Raising a lower bound with batches of operators: 5 electrons in 5 orbitals of the radical [CH]=C(C)C(=C)O with its C2–C3 bond stretched to 1.95 Å

The radical C₅H₇O (SMILES [CH]=C(C)C(=C)O, with its heavy atoms numbered from the left), with its C2–C3 bond stretched from 1.51 to 1.95 Å. Bond lengths in Å: C1–C2 1.30. We keep 5 electrons in 5 atom-centred combinations of ROHF/6-31G* orbitals of the doublet, and freeze the other 40. They are 1 = sp(C2→C3), 2 = sp(C3→C2), 3 = p(C1), 4 = p(C2), 5 = sp(C1).

Let a_p and b_p remove an up and a down electron from orbital p, and E_pq = a_p†a_q + b_p†b_q. Then H = Σ h_pq E_pq + ½ Σ (pq|rs) (E_pq E_rs − δ_qr E_ps) is defined by these rounded integrals, with h_pq = h_qp and (pq|rs) = (qp|rs) = (rs|pq). Any others are set to zero. That can drop small repulsion integrals, apart from their mean field, which we add to h. With that and the rounding, this H is only a model of the active space. Energies are in millihartree.
h11 = −2025, h22 = −1499, h33 = −1683, h44 = −1858, h55 = −1715, h12 = −225, h15 = −81, h25 = 3, h34 = −138
(11|11) = 742, (11|22) = 394, (11|33) = 314, (11|44) = 580, (11|55) = 305, (22|22) = 681, (22|33) = 200, (22|44) = 299, (22|55) = 204, (33|33) = 595, (33|44) = 339, (33|55) = 521, (44|44) = 615, (44|55) = 315, (55|55) = 599
(12|12) = 11, (13|13) = 2, (14|14) = 56, (15|15) = 4, (24|24) = 2, (34|34) = 7, (35|35) = 37, (45|45) = 2
(11|15) = −10, (11|34) = −18, (22|12) = −2, (22|15) = −6, (22|25) = 3, (22|34) = −4, (33|12) = −3, (33|15) = 3, (33|25) = 3, (33|34) = −10, (44|12) = −10, (44|34) = −11, (55|12) = −2, (55|15) = −3, (55|25) = 3, (55|34) = −12
(13|14) = −6, (14|35) = 5, (14|45) = −3, (15|34) = 2, (35|45) = −3

E₀ is the lowest energy of this finite-basis H for N↑ = 3 up and N↓ = 2 down electrons. Write u_p = a_p†a_p and d_p = b_p†b_p for the occupations. ⟨H⟩ is linear in the moments, the expectation values of normal-ordered products, which make up the reduced density matrices (RDMs). As H is real, we can take the state to be real, so that a product and its adjoint have the same moment. Minimizing ⟨H⟩ over all values of the moments that meet a chosen set of necessary conditions is a semidefinite program, and gives a lower bound (the variational 2-RDM method, or bootstrap).

The N-representability conditions that we impose are:
- Sum rules: ⟨(N↑ − 3)X⟩ = ⟨(N↓ − 2)X⟩ = 0, where X is 1, a_p†a_q or b_p†b_q.
- Box bounds: a product of occupations has a moment between 0 and 1, and any other moment is within ±0.5.
- ⟨A†A⟩ ≥ 0 for each single operator A that is a product of one or two creators or annihilators.
- The square O†O has ⟨O†O⟩ ≥ 0 for every real combination O of the operators in a chosen basis, so that their moment matrix ⟨A†B⟩ is positive semidefinite. It has a block for each way of changing N↑ and N↓: a†a (with b†b and 1), a†b, b†a, aa, ba, bb, a†a†, a†b†, b†b†, a, b, a† and b†. Complete blocks give the P (pair), Q (hole pair) and G (particle–hole) conditions.

This H is small enough to diagonalize, so we do that first. To make a trial state, we take the main kets of the exact lowest state, and optimize and round their amplitudes. This trial state, which we don't normalize, gives an upper bound. In its kets, pq creates the singlet pair a_p†b_q† + a_q†b_p†, pp creates a_p†b_p†, and a lone p creates a_p†.
ψ = 50|12 34 5⟩ + 43|11 34 5⟩ + 37|12 44 5⟩ + 37|22 34 5⟩ + 33|12 33 5⟩ + 31|11 33 5⟩ + 29|22 44 5⟩ + 27|11 44 5⟩ + 20|22 33 5⟩ − 12|11 33 2⟩ − 11|11 34 2⟩ − 11|44 55 2⟩ − 9|34 55 2⟩ + 8|22 34 1⟩ − 8|44 55 1⟩ + 7|22 33 1⟩ − 7|34 55 1⟩ − 5|11 44 2⟩ + 5|13 45 2⟩ + 5|15 24 3⟩ + 4|11 35 4⟩ − 4|15 44 2⟩ + 4|22 35 4⟩ + 4|22 44 1⟩ − 4|33 55 1⟩ − 4|33 55 2⟩ − 3|15 33 2⟩
Its energy is U ≈ −5962.524, and its correlation energy, counted from the determinant of its most occupied natural orbitals, is 56. The orbitals hold 1.06, 0.95, 0.97, 1.03 and 1.00 electrons, each rounded separately. By the gap we mean U minus the lower bound, and by a gain or loss a rise or fall of the lower bound. We also solve with complete blocks beforehand, and use that bound and E₀ to judge our progress and decide when to stop.

We start from the 46 operators that come nearest to annihilating ψ, and add 54 by a quick search that, after each solve, takes the candidate with the highest estimated gain per operator. That gives this basis:
Block a†a: 1, u1, a1†a2, a2†a1, u2, a3†a1, a4†a1, u4, a5†a1, a5†a2, a5†a3, a5†a4, d1, b1†b2, b1†b5, b2†b1, d2, b2†b5, b3†b1, d3, b3†b5, b4†b1, b4†b5, b5†b1, d5
Block a†b: all but a1†b1, a1†b2, a1†b4, a2†b1, a2†b2, a2†b3, a2†b4, a3†b3, a3†b4, a4†b3 and a4†b4
Block b†a: b5†a1, b5†a2, b5†a5
Block aa: a2a1, a4a3, a5a3, a5a4
Block ba: all but b2a1, b1a2, b2a2, b3a2, b4a2, b2a3, b2a4, b1a5 and b2a5
Block bb: all but b3b1, b4b1, b3b2 and b4b2
Block a†a†: all but a2†a3† and a2†a4†
Block a†b†: all but a1†b3†, a1†b4†, a2†b3†, a2†b4†, a3†b2†, a3†b4†, a4†b1†, a4†b2† and a4†b5†
Block b†b†: b1†b2†, b3†b4†
Block b: b3, b4, b5
Block a†: a1†, a2†, a5†
The bound is then −6017.1.

For a large molecule, one solve for each operator is too slow, so here we add batches of up to 4. A candidate is an operator or small group that would give its block a negative eigenvalue at the minimizer, and its square is that of the lowest eigenvector. In each round we shortlist up to 80 candidates, by cheap estimates that use ψ. Choices are made before rounding, and ties or very near ties are broken arbitrarily. Gains, losses and computed bounds follow from the rounded gaps, so a very small gain or loss shows as zero. Moments, matrix entries, weights and other diagnostics are each rounded from unrounded values, so they can disagree in the last digits, or show as zero when small. Numbers are computed in floating point unless they are called proved. Proved bounds are rounded outwards, and the windows between them come from the printed numbers, as do percentages. By the minimizer we mean the optimal moments, taken near their analytic centre if they aren't unique.

If a square averages to −v at the minimizer, forcing it up to zero should raise the bound by about kv²/2, where k is its stiffness. A new operator often gains more than that, since it allows other squares too. One extra solve gives the stiffness of every square: 1/k = gᵀ(∇²Φ)⁻¹g, where g is the gradient of that average with respect to the independent moments, and Φ = −μ Σ log det is the interior-point solver's barrier, summed over the blocks and scalar inequalities, at the central path's point with μ = gap/200.

Candidates can overlap, if they push the minimizer the same way. With C_ij = g_iᵀ(∇²Φ)⁻¹g_j, the overlap of two is C_ij/√(C_ii C_jj), and a batch's joint estimate is the maximum of w·v − wᵀCw/2 over weights w ≥ 0. We fill batches in several ways: by violation per operator, by estimate per operator, by whatever adds most to the joint estimate per operator, and by estimate within each of the two most promising blocks, if that gives a full batch that is new. We then solve again for each batch and keep the best. The gains of single candidates and pairs are shown only for comparison, and the pairs are mostly those with the lowest and highest overlaps.

The dual solution is a certificate: it writes ⟨H⟩ as the bound plus nonnegative terms, such as weighted squares. A term's slack is its value in ψ, so the slacks add up to the gap and show where the bound, or ψ, falls short. In a tight certificate, an operator's square can therefore have a large weight only if the operator nearly annihilates ψ. A certificate's split into squares isn't unique, so squares that we quote in different places can come from different splits.

Round 1. The gap is 54.6.
The off-diagonal moments that lower the minimizer's energy most, relative to ψ, are ⟨a1†a5⟩ = 0.16 (0.11 in ψ; coefficient −162 in ⟨H⟩, counting every term with this moment), ⟨a1†b4†b1a4⟩ = −0.10 (−0.02 in ψ; coefficient 112 in ⟨H⟩), ⟨a1†b1†b4a4⟩ = −0.032 (0.000 in ψ; coefficient 112 in ⟨H⟩) and ⟨a2†b4†b2a4⟩ = −0.5 (0.02 in ψ; coefficient 4 in ⟨H⟩).
The candidates in any of the batches:
add | lowest eigenvector of the enlarged matrix | eigenvalue −v | eigenvector's square in ψ | k | kv²/2 | gain
a3†a4 | 0.6 a3†a4 + 0.5 a2†a1 + 0.3 a1†a2 + 0.3 u4 + … | −0.17 | 0.045 | 5.0 | 0.1 | 8.3
a4†a3 | 0.6 a4†a3 + 0.4 a2†a1 − 0.4 u4 + 0.4 a1†a2 + … | −0.20 | 0.031 | 4.8 | 0.1 | 8.9
u5 | 0.6 u5 − 0.5 d2 − 0.3 b1†b2 − 0.3 a1†a2 + … | −0.030 | 0.032 | 1300 | 0.6 | 1.7
b3†b4 | 0.6 b3†b4 − 0.4 d3 + 0.3 a2†a1 + 0.3 b1†b2 + … | −0.21 | 0.074 | 5.0 | 0.1 | 6.2
b4†b3 | 0.6 b4†b3 + 0.3 d3 + 0.3 b1†b2 − 0.3 + … | −0.21 | 0.061 | 6.3 | 0.1 | 6.0
a1†b1, a2†b2, a4†b4 | 0.7 a2†b2 − 0.6 a4†b4 + 0.4 a1†b1 + 0.08 a1†b5 + … | −0.31 | 0.15 | 79 | 3.8 | 2.7
a2†b1 | 0.6 a5†b2 − 0.5 a2†b1 + 0.5 a5†b1 + 0.3 a5†b5 + … | −0.022 | 0.010 | 580 | 0.1 | 0.2
b1†a1, b2†a2, b4†a4 | 0.7 b2†a2 − 0.6 b4†a4 + 0.5 b1†a1 + 0.09 b5†a1 + … | −0.26 | 0.15 | 100 | 3.4 | 1.6
b3†a3 | 0.7 b5†a1 − 0.7 b5†a2 − 0.2 b5†a5 + 0.07 b3†a3 | −0.0019 | 0.034 | 240 | <0.1 | 0.0
Some pairs of them:
one | other | overlap | gain from both
a3†a4 | a4†a3 | 0.93 | 19.0
b3†b4 | b4†b3 | 0.94 | 20.3
a1†b1, a2†b2, a4†b4 | b1†a1, b2†a2, b4†a4 | 0.87 | 2.8
a2†b1 | b3†a3 | −0.01 | 0.2
The batches:
filled by | candidates | sum of estimates | joint estimate | gain
most violated | b3†b4; b4†b3; a4†a3; a3†a4 | 0.4 | 0.2 | 30.2
highest estimates | a1†b1, a2†b2, a4†b4; u5 | 4.4 | 4.5 | 4.4
best joint estimate | a1†b1, a2†b2, a4†b4; u5 | 4.4 | 4.5 | 4.4
block a†b only | a1†b1, a2†b2, a4†b4; a2†b1 | 3.9 | 4.0 | 2.8
block b†a only | b1†a1, b2†a2, b4†a4; b3†a3 | 3.4 | 3.4 | 1.6
We keep a3†a4, a4†a3, b3†b4 and b4†b3. The operator b3†b4 − 1.1 d3 takes an electron from the antibonding combination of p(C2) and p(C1), φ4 − 1.1φ3 (where φ_p is orbital p), which holds only 0.03 down electrons. So its square averages to only 0.071 in ψ, against 0.55 for b3†b4 alone. The new certificate has b3†b4 in the square of d3 + 0.68 d5 − 0.56 u4 − 0.39 b3†b4 + …, with weight 278.

Round 2. The gap is 24.43.
Slack in each block or other part of the certificate, leaving out any that rounds to zero: box bounds 2.1, a†a 9.4, a†b 0.6, b†a 0.2, ba 6.8, bb 0.2, a†a† 1.4, a†b† 3.7.
Off the diagonal, the energy is lowered most by ⟨a1†b4†b1a4⟩ = −0.12 (−0.02 in ψ; coefficient 112 in ⟨H⟩), ⟨a1†a5⟩ = 0.15 (0.11 in ψ; coefficient −162 in ⟨H⟩) and ⟨a1†b1†b4a4⟩ = −0.05 (0.00 in ψ; coefficient 112 in ⟨H⟩).
The candidates in any of the batches:
add | eigenvector | −v | in ψ | k | kv²/2 | gain
a1†a5 | 0.4 u1 + 0.4 d1 − 0.4 d5 − 0.2 a1†a5 + … | −0.018 | 0.011 | 4700 | 0.76 | 3.72
a4†a2, b4†b2 | 0.7 b4†b2 + 0.6 a4†a2 − 0.2 a4†a1 − 0.2 b4†b1 + … | −0.37 | 0.082 | 4.3 | 0.29 | 1.40
a1†b1, a2†b2, a4†b4 | 0.7 a2†b2 − 0.6 a4†b4 + 0.4 a1†b1 + 0.08 a1†b5 + … | −0.33 | 0.15 | 100 | 5.4 | 2.51
a1†b2 | 0.7 a2†b5 − 0.5 a1†b5 + 0.4 a1†b2 − 0.2 a5†b2 + … | −0.010 | 0.0044 | 1200 | 0.06 | 0.08
a4†b4 | 0.8 a1†b5 + 0.5 a5†b5 + 0.3 a5†b1 − 0.1 a4†b4 + … | −0.0039 | 0.013 | 410 | <0.01 | 0.05
b1†a1, b2†a2, b4†a4 | 0.6 b2†a2 − 0.6 b4†a4 + 0.4 b1†a1 + 0.07 b5†a1 + … | −0.30 | 0.15 | 170 | 7.7 | 1.93
b1†a2 | 0.7 b5†a1 − 0.7 b5†a2 − 0.2 b5†a5 − 0.08 b1†a2 | −0.0012 | 0.029 | 20000 | 0.01 | 0.01
b4a2, b2a4 | 0.7 b2a4 + 0.6 b4a2 − 0.3 b4a1 − 0.2 b1a4 + … | −0.38 | 0.070 | 3.6 | 0.26 | 1.49
Some pairs of them:
one | other | overlap | gain from both
a1†a5 | a4†b4 | 0.07 | 3.74
a4†a2, b4†b2 | b4a2, b2a4 | 0.84 | 1.64
a1†b1, a2†b2, a4†b4 | b1†a1, b2†a2, b4†a4 | 0.37 | 2.51
a4†b4 | b1†a1, b2†a2, b4†a4 | −0.34 | 1.97
The batches:
filled by | candidates | sum of estimates | joint estimate | gain
most violated | b4a2, b2a4; a4†a2, b4†b2 | 0.55 | 0.31 | 1.64
highest estimates | b1†a1, b2†a2, b4†a4; a1†a5 | 8.46 | 8.3 | 5.71
best joint estimate | b1†a1, b2†a2, b4†a4; a4†b4 | 7.7 | 8.5 | 1.97
block b†a only | b1†a1, b2†a2, b4†a4; b1†a2 | 7.71 | 7.4 | 1.93
block a†b only | a1†b1, a2†b2, a4†b4; a1†b2 | 5.46 | 5.5 | 3.00
We keep a1†a5, b1†a1, b2†a2 and b4†a4. The new certificate has a1†a5 in the square of u1 + 0.83 u2 − 0.16 a1†a5 − 1.27 + …, with weight 247.

Round 3. The gap is 18.72.
Terms with most slack, taking at most one from each block: the square of b1a4 − 0.74 b1a3 + 0.64 b4a1 − 0.21 b3a1 + … with weight 55 has 4.0; the square of a4†a1 + 0.88 a3†a1 + 0.66 b4†b1 − 0.3 b4†b5 + … with weight 31 has 2.0; the square of a4†b4† + 0.61 a4†b3† + 0.41 a1†b1† + 0.21 a5†b1† + … with weight 69 has 1.3.
The candidates in any of the batches:
add | eigenvector | −v | in ψ | k | kv²/2 | gain
a2†a4 | 0.6 b4†b1 + 0.4 a5†a3 + 0.3 b3†b1 − 0.3 a2†a4 + … | −0.014 | 0.026 | 1900 | 0.19 | 0.68
u3 | 0.6 u3 − 0.4 d1 − 0.4 a3†a4 + 0.3 d3 + … | −0.0093 | 0.0025 | 4300 | 0.19 | 0.83
a3†a5 | 0.7 b3†b5 + 0.5 b4†b5 + 0.4 a4†a1 + 0.3 a3†a5 + … | −0.016 | 0.028 | 1600 | 0.20 | 0.43
u5 | 0.6 u5 − 0.3 d3 − 0.3 b4†b3 − 0.3 a1†a2 + … | −0.0095 | 0.0035 | 3400 | 0.15 | 0.83
a3†b3, a4†b3 | 0.6 a5†b5 − 0.6 a4†b3 − 0.5 a3†b3 − 0.3 a5†b1 + … | −0.066 | 0.0008 | 87 | 0.19 | 1.31
a3†b4, a4†b4 | 0.7 a5†b5 − 0.6 a3†b4 − 0.4 a4†b4 + 0.1 a1†b5 + … | −0.087 | 0.0020 | 120 | 0.45 | 1.14
b1†a5 | 0.7 b1†a1 + 0.6 b2†a2 − 0.3 b4†a4 − 0.2 b1†a5 + … | −0.014 | 0.026 | 1600 | 0.16 | 0.20
b1a2 | 0.6 b4a4 + 0.5 b1a1 − 0.4 b1a2 − 0.3 b3a4 + … | −0.067 | 0.0077 | 34 | 0.08 | 1.62
b3a2 | 0.5 b3a2 − 0.5 b1a4 + 0.4 b1a3 − 0.4 b3a1 + … | −0.059 | 0.022 | 1.4 | <0.01 | 0.00
b4a2 | 0.5 b4a2 − 0.5 b1a4 + 0.4 b1a3 − 0.4 b4a1 + … | −0.060 | 0.018 | 1.6 | <0.01 | 0.01
b1a5 | 0.7 b5a5 + 0.5 b4a4 − 0.2 b5a1 − 0.2 b1a5 + … | −0.0062 | 0.0064 | 8100 | 0.16 | 0.26
a4†b5† | 0.5 a3†b5† + 0.5 a5†b4† + 0.5 a5†b3† + 0.5 a4†b5† + … | −0.089 | 0.016 | 87 | 0.34 | 1.00
Some pairs of them:
one | other | overlap | gain from both
u3 | u5 | 0.89 | 0.83
a3†b3, a4†b3 | a3†b4, a4†b4 | 0.45 | 2.76
a3†b3, a4†b3 | b3a2 | −0.26 | 1.42
a3†b4, a4†b4 | a4†b5† | 0.81 | 1.24
The batches:
filled by | candidates | sum of estimates | joint estimate | gain
most violated | a4†b5†; b1a2; b4a2; b3a2 | 0.42 | 0.42 | 2.53
highest estimates | a4†b5†; a3†b4, a4†b4; a3†a5 | 0.99 | 0.55 | 1.32
best joint estimate | a4†b5†; b1†a5; a2†a4; b1a5 | 0.85 | 1.0 | 2.10
block a†a only | a3†a5; u3; a2†a4; u5 | 0.73 | 0.49 | 1.57
block a†b only | a3†b4, a4†b4; a3†b3, a4†b3 | 0.64 | 0.47 | 2.76
We keep a3†b3, a3†b4, a4†b3 and a4†b4. The operator a4†b4 − 1.1 a4†b3 takes an electron from the antibonding combination of p(C2) and p(C1), φ4 − 1.1φ3, which holds only 0.03 down electrons. So its square averages to only 0.038 in ψ, against 0.36 for a4†b4 alone. The new certificate has a4†b4 in the square of a4†b3 + 0.99 a1†b5 − 0.87 a4†b4 + 0.72 a5†b5 + …, with weight 35, and its cross terms with a4†b4 supply −60 of the coefficient −276 of ⟨b3†b4⟩ in ⟨H⟩.

Round 4. The gap is 15.96.
Off the diagonal, the energy is lowered most by ⟨a1†b4†b1a4⟩ = −0.11 (−0.02 in ψ; coefficient 112 in ⟨H⟩), ⟨a1†b1†b4a4⟩ = −0.04 (0.00 in ψ; coefficient 112 in ⟨H⟩) and ⟨a3†b5†b3a5⟩ = −0.08 (−0.03 in ψ; coefficient 74 in ⟨H⟩).
The candidates in any of the batches:
add | eigenvector | −v | in ψ | k | kv²/2 | gain
a3†a2 | 0.5 a3†a2 + 0.5 b4†b1 + 0.5 b3†b1 − 0.4 a3†a1 + … | −0.050 | 0.022 | 1.2 | <0.01 | 0.00
u3 | 0.6 u3 − 0.5 d1 − 0.3 a3†a4 + 0.3 d3 + … | −0.0093 | 0.0034 | 3600 | 0.16 | 0.47
a1†b1 | 0.5 a3†b4 + 0.4 a4†b4 − 0.4 a2†b5 − 0.3 a1†b1 + … | −0.022 | 0.010 | 1800 | 0.44 | 0.70
a1†b4 | 0.5 a1†b4 + 0.4 a5†b4 − 0.4 a1†b3 − 0.4 a3†b1 + … | −0.032 | 0.0048 | 10 | 0.01 | 0.85
a2†b3 | 0.5 a2†b3 + 0.4 a1†b3 + 0.4 a4†b2 − 0.4 a4†b1 + … | −0.042 | 0.016 | 100 | 0.09 | 0.14
a2†b4 | 0.5 a2†b4 + 0.5 a4†b1 − 0.4 a4†b2 − 0.3 a5†b3 + … | −0.047 | 0.017 | 14 | 0.02 | 0.29
b1†a5 | 0.7 b1†a1 + 0.6 b2†a2 − 0.3 b4†a4 − 0.2 b1†a5 + … | −0.013 | 0.026 | 1900 | 0.16 | 0.17
b2a1 | 0.6 b4a4 + 0.5 b1a1 − 0.5 b2a1 − 0.3 b3a3 + … | −0.053 | 0.0042 | 33 | 0.05 | 1.75
b1a2 | 0.6 b4a4 + 0.5 b1a1 − 0.5 b1a2 − 0.4 b3a4 + … | −0.067 | 0.0088 | 71 | 0.16 | 1.55
b4a2 | 0.5 b4a2 − 0.5 b1a4 − 0.4 b4a1 + 0.4 b1a3 + … | −0.057 | 0.015 | 1.5 | <0.01 | 0.09
b1a5 | 0.8 b5a5 − 0.3 b5a1 + 0.3 b4a4 − 0.1 b1a5 + … | −0.0046 | 0.0029 | 8300 | 0.09 | 0.13
b2a5 | 0.7 b5a5 − 0.5 b3a4 + 0.3 b3a3 − 0.1 b2a5 + … | −0.0037 | 0.0019 | 6000 | 0.04 | 0.09
Some pairs of them:
one | other | overlap | gain from both
a3†a2 | b4a2 | 0.47 | 0.09
a1†b4 | b2a1 | −0.98 | 2.26
a2†b3 | b1a2 | 0.56 | 1.74
b1†a5 | b2a5 | −0.04 | 0.27
The batches:
filled by | candidates | sum of estimates | joint estimate | gain
most violated | b1a2; b4a2; b2a1; a3†a2 | 0.21 | 0.20 | 1.94
highest estimates | a1†b1; u3; b1†a5; b1a2 | 0.92 | 1.0 | 2.84
best joint estimate | a1†b1; u3; b1†a5; b1a2 | 0.92 | 1.0 | 2.84
block a†b only | a1†b1; a2†b3; a2†b4; a1†b4 | 0.56 | 0.52 | 1.81
block ba only | b1a2; b1a5; b2a1; b2a5 | 0.34 | 0.30 | 2.49
We keep u3, a1†b1, b1†a5 and b1a2. The new certificate has u3 in the square of u3 − 0.97 d1 + 0.8 u4 − 0.63 + …, with weight 45.

Round 5. The gap is 13.12.
The candidates in any of the batches:
add | eigenvector | −v | in ψ | k | kv²/2 | gain
a1†a4, b1†b4 | 0.6 b4†b1 + 0.4 a4†a1 + 0.4 a5†a3 + 0.3 b3†b1 + … | −0.0061 | 0.027 | 8400 | 0.16 | 0.28
a1†b4 | 0.5 a3†b2 − 0.4 a1†b4 + 0.4 a1†b3 + 0.4 a4†b1 + … | −0.027 | 0.015 | 3.2 | <0.01 | 0.40
a2†b1 | 0.6 a2†b1 + 0.4 a1†b1 − 0.3 a3†b4 + 0.3 a3†b3 + … | −0.031 | 0.0039 | 1.1 | <0.01 | 0.15
a2†b3 | 0.5 a2†b3 + 0.5 a4†b1 + 0.4 a1†b3 − 0.4 a4†b2 + … | −0.044 | 0.017 | 380 | 0.37 | 0.37
a2†b4 | 0.7 a5†b4 − 0.4 a2†b4 − 0.3 a4†b2 − 0.3 a3†b1 + … | −0.021 | 0.012 | 17 | <0.01 | 0.18
b2a1 | 0.6 b2a1 − 0.4 b4a4 − 0.4 b3a3 + 0.3 b4a3 + … | −0.049 | 0.0018 | 3.5 | <0.01 | 0.50
b2a2 | 0.6 b2a2 + 0.6 b3a4 − 0.3 b1a2 − 0.3 b3a3 + … | −0.046 | 0.0018 | 43 | 0.05 | 0.80
b3a2 | 0.5 b3a2 − 0.4 b1a4 + 0.4 b1a3 − 0.4 b3a1 + … | −0.053 | 0.015 | 1.5 | <0.01 | 0.11
b4a2 | 0.5 b4a2 − 0.4 b4a1 − 0.4 b1a4 + 0.4 b1a3 + … | −0.067 | 0.013 | 1.5 | <0.01 | 0.13
b1a5 | 0.6 b1a1 + 0.4 b5a5 − 0.4 b1a2 − 0.2 b1a5 + … | −0.0068 | 0.0044 | 9300 | 0.22 | 0.47
b2a5 | 0.5 b1a1 + 0.4 b5a5 − 0.4 b1a2 − 0.2 b2a5 + … | −0.0035 | 0.0044 | 6800 | 0.04 | 0.12
Some pairs of them:
one | other | overlap | gain from both
a1†b4 | b2a1 | 1.00 | 0.79
a2†b1 | b3a2 | −0.03 | 2.54
a2†b4 | b2a2 | 0.87 | 0.87
b2a1 | b2a2 | −0.01 | 1.33
The batches:
filled by | candidates | sum of estimates | joint estimate | gain
most violated | b4a2; b3a2; b2a1; b2a2 | 0.05 | 0.06 | 1.43
highest estimates | a2†b3; b1a5; a1†a4, b1†b4 | 0.75 | 0.71 | 0.88
best joint estimate | a2†b3; b1a5; a1†a4, b1†b4 | 0.75 | 0.71 | 0.88
block a†b only | a2†b3; a2†b4; a1†b4; a2†b1 | 0.37 | 0.36 | 0.89
block ba only | b1a5; b2a2; b2a5; b2a1 | 0.31 | 0.26 | 1.58
We keep b2a1, b2a2, b1a5 and b2a5. The operator b1a5 − 1.1 b2a5 takes an electron from the antibonding combination of sp(C2→C3) and sp(C3→C2), φ1 − 1.1φ2, which holds only 0.03 down electrons. So its square averages to only 0.057 in ψ, against 0.53 for b1a5 alone. The new certificate has b1a5 in the square of b2a2 + 0.97 b1a1 − 0.93 b2a1 − 0.33 b1a5 + …, with weight 31, and its cross terms with b1a5 supply all of the coefficient −20 of ⟨d1a1†a5⟩ in ⟨H⟩.

Round 6. The gap is 11.54.
Slack by part: a†a 3.6, a†b 0.9, b†a 0.2, ba 4.9, bb 0.3, a†a† 0.6, a†b† 1.0.
The candidates in any of the batches:
add | eigenvector | −v | in ψ | k | kv²/2 | gain
a2†a3 | 0.6 b4†b1 + 0.4 a5†a3 + 0.4 b3†b1 − 0.2 a2†a3 + … | −0.0044 | 0.022 | 2100 | 0.02 | 0.10
a3†a2 | 0.5 a3†a2 + 0.5 b4†b1 + 0.4 b3†b1 + 0.4 a4†a1 + … | −0.048 | 0.021 | 0.91 | <0.01 | 0.00
a3†a5 | 0.6 b3†b5 + 0.6 b4†b1 + 0.4 a4†a1 + 0.1 a3†a5 + … | −0.0042 | 0.022 | 4900 | 0.04 | 0.14
b1†b4, b2†b4, b5†b3 | 0.6 a5†a4 − 0.5 b1†b4 − 0.5 b2†b4 − 0.4 a5†a3 + … | −0.035 | 0.011 | 270 | 0.17 | 0.18
a1†b4 | 0.8 a5†b4 + 0.4 a1†b4 + 0.3 a5†b3 − 0.2 a1†b3 + … | −0.0044 | 0.0013 | 8000 | 0.08 | 0.18
b4†a3 | 0.6 b4†a3 + 0.5 b1†a1 − 0.4 b4†a4 + 0.3 b2†a2 + … | −0.039 | 0.010 | 3.5 | <0.01 | 0.64
b3a2 | 0.5 b3a2 − 0.4 b1a4 + 0.4 b1a3 − 0.4 b3a1 + … | −0.058 | 0.015 | 1.2 | <0.01 | 0.11
b4a2 | 0.5 b4a2 − 0.4 b1a4 − 0.4 b4a1 + 0.4 b1a3 + … | −0.068 | 0.014 | 1.2 | <0.01 | 0.07
a3†b2† | 0.6 a5†b3† + 0.5 a3†b2† + 0.5 a3†b1† + 0.3 a5†b4† + … | −0.035 | 0.0080 | 330 | 0.20 | 0.17
a3†b4† | 0.6 a3†b4† + 0.4 a5†b1† − 0.4 a2†b2† − 0.3 a2†b1† + … | −0.0079 | 0.0014 | 380 | 0.01 | 0.06
a4†b1† | 0.8 a5†b3† + 0.4 a5†b4† + 0.3 a3†b1† + 0.2 a4†b1† + … | −0.00085 | 0.0077 | 6100 | <0.01 | 0.01
a4†b2† | 0.6 a5†b3† + 0.5 a5†b4† + 0.4 a3†b1† − 0.4 a4†b2† + … | −0.026 | 0.012 | 360 | 0.12 | 0.13
Some pairs of them:
one | other | overlap | gain from both
b1†b4, b2†b4, b5†b3 | a4†b2† | 0.93 | 0.18
a1†b4 | a4†b1† | −0.26 | 0.19
b4a2 | a3†b2† | 0.00 | 0.27
a3†b2† | a4†b2† | 0.96 | 0.17
The batches:
filled by | candidates | sum of estimates | joint estimate | gain
most violated | b4a2; b3a2; a3†a2; b4†a3 | 0.00 | 0.01 | 0.76
highest estimates | a3†b2†; a4†b2†; a1†b4; a3†a5 | 0.44 | 0.29 | 0.44
best joint estimate | a3†b2†; a1†b4; a3†a5; a2†a3 | 0.34 | 0.30 | 0.53
block a†b† only | a3†b2†; a4†b2†; a3†b4†; a4†b1† | 0.33 | 0.21 | 0.26
block a†a only | b1†b4, b2†b4, b5†b3; a3†a5 | 0.21 | 0.18 | 0.29
We keep a3†a2, b4†a3, b3a2 and b4a2. The operator a3†a2 − a3†a1 takes an electron from the antibonding combination of sp(C3→C2) and sp(C2→C3), φ2 − φ1, which holds only 0.05 up electrons. So its square averages to only 0.048 in ψ, against 0.25 for a3†a2 alone. The new certificate has a3†a2 in the square of b4†b1 + 0.72 a4†a1 + 0.6 b3†b1 + 0.44 a3†a1 − 0.06 a3†a2 + …, with weight 20.

Round 7. The gap is 10.78.
Terms with most slack: the square of b4†a3 − 0.75 b4†a4 + 0.34 b1†a1 − 0.09 b5†a5 + … with weight 62 has 1.6; the square of b5a3 − 0.91 b1a3 + 0.9 b1a4 + 0.71 b4a1 + … with weight 23 has 1.5; the square of b4†b1 + 0.72 a4†a1 + 0.6 b3†b1 − 0.45 b4†b5 + … with weight 20 has 1.1.
Off the diagonal, the energy is lowered most by ⟨a1†b4†b1a4⟩ = −0.08 (−0.02 in ψ; coefficient 112 in ⟨H⟩), ⟨a3†b5†b3a5⟩ = −0.07 (−0.03 in ψ; coefficient 74 in ⟨H⟩) and ⟨a1†b1†b4a4⟩ = −0.018 (0.000 in ψ; coefficient 112 in ⟨H⟩).
The candidates in any of the batches:
add | eigenvector | −v | in ψ | k | kv²/2 | gain
a1†a4, a2†a4, b1†b4 | 0.6 a2†a4 + 0.6 a1†a4 + 0.4 b1†b4 + 0.1 a3†a1 + … | −0.034 | 0.041 | 1000 | 0.58 | 0.88
a3†a5 | 0.6 a4†a1 + 0.5 b3†b5 + 0.4 b4†b1 + 0.2 a3†a5 + … | −0.0069 | 0.016 | 3300 | 0.08 | 0.12
a2†b1 | 0.7 a2†b1 + 0.5 a1†b1 − 0.3 a4†b4 − 0.3 a5†b5 + … | −0.048 | 0.017 | 170 | 0.20 | 2.67
a2†b2 | 0.5 a2†b2 − 0.5 a3†b4 + 0.4 a1†b1 + 0.4 a3†b3 + … | −0.056 | 0.0018 | 1.8 | <0.01 | 0.18
a2†b4 | 0.7 a5†b4 − 0.4 a2†b4 − 0.3 a1†b3 − 0.3 a3†b1 + … | −0.010 | 0.0082 | 1200 | 0.06 | 0.06
b1†a2 | 0.6 b1†a2 + 0.6 b4†a3 − 0.4 b4†a4 + 0.1 b2†a2 + … | −0.041 | 0.013 | 2500 | 2.1 | 1.45
b2†a1 | 0.6 b2†a1 + 0.5 b4†a3 − 0.4 b4†a4 + 0.3 b1†a1 + … | −0.038 | 0.0052 | 0.66 | <0.01 | 0.00
b2†a5 | 0.7 b4†a3 − 0.5 b4†a4 − 0.4 b1†a5 − 0.4 b2†a5 + … | −0.011 | 0.020 | 370 | 0.02 | 0.04
b3†a4 | 0.6 b1†a1 − 0.5 b3†a4 + 0.4 b2†a2 − 0.4 b4†a4 + … | −0.030 | 0.0070 | 2.0 | <0.01 | 0.98
b2a4 | 0.6 b2a4 − 0.5 b4a2 − 0.5 b1a4 + 0.4 b3a1 + … | −0.038 | 0.016 | 1.8 | <0.01 | 0.15
Some pairs of them:
one | other | overlap | gain from both
a1†a4, a2†a4, b1†b4 | a2†b1 | 0.74 | 2.71
a1†a4, a2†a4, b1†b4 | a2†b4 | 0.05 | 0.96
a2†b1 | b1†a2 | −0.48 | 2.89
b3†a4 | b2a4 | 0.40 | 1.03
The batches:
filled by | candidates | sum of estimates | joint estimate | gain
most violated | a2†b2; a2†b1; b1†a2; b2a4 | 2.30 | 3.7 | 3.27
highest estimates | b1†a2; a1†a4, a2†a4, b1†b4 | 2.68 | 3.5 | 2.11
best joint estimate | b1†a2; a2†b1; a3†a5; a2†b4 | 2.44 | 4.0 | 3.07
block b†a only | b1†a2; b2†a5; b3†a4; b2†a1 | 2.12 | 2.1 | 1.81
block a†a only | a1†a4, a2†a4, b1†b4; a3†a5 | 0.66 | 0.61 | 0.97
We keep a2†b1, a2†b2, b1†a2 and b2a4. The operator a2†b2 − 0.9 a2†b1 takes an electron from the antibonding combination of sp(C3→C2) and sp(C2→C3), φ2 − 0.9φ1, which holds only 0.03 down electrons. So its square averages to only 0.022 in ψ, against 0.28 for a2†b2 alone. The new certificate has a2†b2 in the square of a2†b1 − 0.68 a2†b2 − 0.15 a5†b5 − 0.13 a5†b1 + …, with weight 79, and its cross terms with a2†b2 supply −107 of the coefficient −450 of ⟨b1†b2⟩ in ⟨H⟩.

Round 8. The gap is 7.51.
Slack by part: a†a 2.1, a†b 1.2, b†a 0.1, ba 2.4, bb 0.2, a†a† 0.4, a†b† 1.1.
Terms with most slack: the square of b4a1 + 0.88 b1a4 − 0.74 b1a3 − 0.66 b4a2 + … with weight 38 has 1.2; the square of u4 + 0.96 u1 − 0.92 d3 − 0.83 d5 + … with weight 233 has 0.8; the square of a2†b1 + 0.4 a1†b1 − 0.37 a2†b2 + 0.27 a2†b5 + … with weight 131 has 0.5.
Off the diagonal, the energy is lowered most by ⟨a1†b4†b1a4⟩ = −0.047 (−0.020 in ψ; coefficient 112 in ⟨H⟩), ⟨a1†b1†b4a4⟩ = −0.018 (0.000 in ψ; coefficient 112 in ⟨H⟩), ⟨a3†b5†b3a5⟩ = −0.053 (−0.031 in ψ; coefficient 74 in ⟨H⟩) and ⟨b1†b5⟩ = 0.109 (0.100 in ψ; coefficient −162 in ⟨H⟩).
The candidates in any of the batches:
add | eigenvector | −v | in ψ | k | kv²/2 | gain
a1†a3, a2†a3 | 0.5 a2†a3 − 0.5 a5†a4 + 0.4 a1†a3 − 0.4 b4†b1 + … | −0.020 | 0.013 | 490 | 0.10 | 0.16
a2†a5 | 0.5 a3†a4 + 0.4 a2†a5 − 0.4 u3 + 0.4 u4 + … | −0.016 | 0.0069 | 380 | 0.05 | 0.28
a3†a5 | 0.6 a4†a1 + 0.5 a3†a2 + 0.4 b3†b5 + 0.2 a3†a5 + … | −0.0067 | 0.013 | 2900 | 0.07 | 0.09
a4†a2 | 0.5 a4†a1 + 0.5 b4†b1 − 0.4 b4†b5 − 0.3 a4†a2 + … | −0.0048 | 0.0060 | 4900 | 0.06 | 0.08
a1†b2 | 0.7 a1†b2 + 0.5 a4†b3 + 0.4 a3†b4 − 0.2 a1†b1 + … | −0.023 | 0.0010 | 1.0 | <0.01 | 0.15
b3†a3 | 0.7 b1†a2 + 0.4 b3†a3 + 0.3 b4†a3 + 0.3 b4†a4 + … | −0.0084 | 0.0031 | 3000 | 0.11 | 0.17
a2†a4† | 0.6 a3†a5† − 0.5 a2†a4† + 0.5 a4†a5† + 0.3 a1†a3† + … | −0.019 | 0.0072 | 360 | 0.06 | 0.11
a3†b2† | 0.6 a5†b3† + 0.5 a3†b1† + 0.5 a3†b2† + 0.3 a5†b4† + … | −0.015 | 0.0070 | 610 | 0.07 | 0.07
a3†b4† | 0.6 a3†b4† − 0.4 a2†b2† − 0.4 a1†b1† − 0.3 a2†b1† + … | −0.021 | 0.0019 | 310 | 0.07 | 0.14
Some pairs of them:
one | other | overlap | gain from both
a1†a3, a2†a3 | a2†a4† | 0.81 | 0.22
a2†a5 | a2†a4† | 0.96 | 0.29
a3†a5 | a4†a2 | −0.37 | 0.29
b3†a3 | a3†b4† | 0.05 | 0.28
The batches:
filled by | candidates | sum of estimates | joint estimate | gain
most violated | a1†b2; a3†b4†; a2†a4†; a2†a5 | 0.18 | 0.14 | 0.55
highest estimates | b3†a3; a3†b2†; a3†b4†; a2†a4† | 0.31 | 0.30 | 0.45
best joint estimate | b3†a3; a3†b2†; a3†b4†; a3†a5 | 0.32 | 0.31 | 0.43
block a†a only | a3†a5; a4†a2; a1†a3, a2†a3 | 0.23 | 0.23 | 0.45
We keep a2†a5, a1†b2, a2†a4† and a3†b4†.

With 32 operators added, the bound is −5969.48 and the gap is 6.96. We stop here to keep the program small.

To judge what completing one block would gain, we can add up kv²/2 over the negative eigenvectors that it would have at the last minimizer:
block | lowest eigenvalue | Σ kv²/2 | gain
a†a | −0.029 | 1.6 | 2.28
a†b | −0.0075 | 0.15 | 0.24
b†a | −0.018 | 0.46 | 0.44
aa | 0.0036 | 0 | 0.00
ba | −0.0059 | 0.06 | 0.07
bb | −0.0081 | 0.03 | 0.16
a†a† | −0.0028 | 0.03 | 0.08
a†b† | −0.017 | 0.47 | 0.80
b†b† | 0.0031 | 0 | 0.00
Completing every block, which gives all of P, Q and G, would leave a gap of 4.28. Adding the T1 and T2 conditions as well, ⟨O†O + OO†⟩ ≥ 0 for every cubic O, would leave 0.764.

The sum-of-squares certificate for the conditions that we chose, rounded to rational numbers and verified in exact arithmetic, proves E₀ ≥ −5969.49. These are some of its main squares:
weight | operator | slack
344 | u2 + 0.52 d2 + 0.43 u1 − 1.08 + … | 0.3
250 | d3 + 0.85 d5 + 0.83 d2 − 0.76 u4 + … | 0.4
150 | d1 + 0.52 u1 + 0.47 b2†b1 − 0.66 + … | 0.3
131 | a1†b1† + 0.63 a2†b1† + 0.24 a4†b4† + 0.19 a1†b5† + … | 0.4
117 | a2†b1 + 0.48 a1†b1 − 0.44 a2†b2 + 0.27 a2†b5 + … | 0.3
96 | u4 − 0.52 d5 + 0.45 a3†a4 − 0.51 + … | 0.2
To see why a1†b1† and a2†b1† go together, note that a1†b1†|22 34 5⟩ = −a2†b1†|12 34 5⟩. These kets have amplitudes 37 and 50 in ψ, so they cancel in a1†b1† + 0.74 a2†b1†. Its square averages to 0.0035 in ψ, against 0.15 for a1†b1† alone.

With the trial state, we have proved −5969.49 ≤ E₀ ≤ −5962.52, a window of 6.97, or 12% of ψ's correlation energy. Our earlier diagonalization gave E₀ ≈ −5963.23, so the lower bound is off by 6.26 and the upper by 0.71.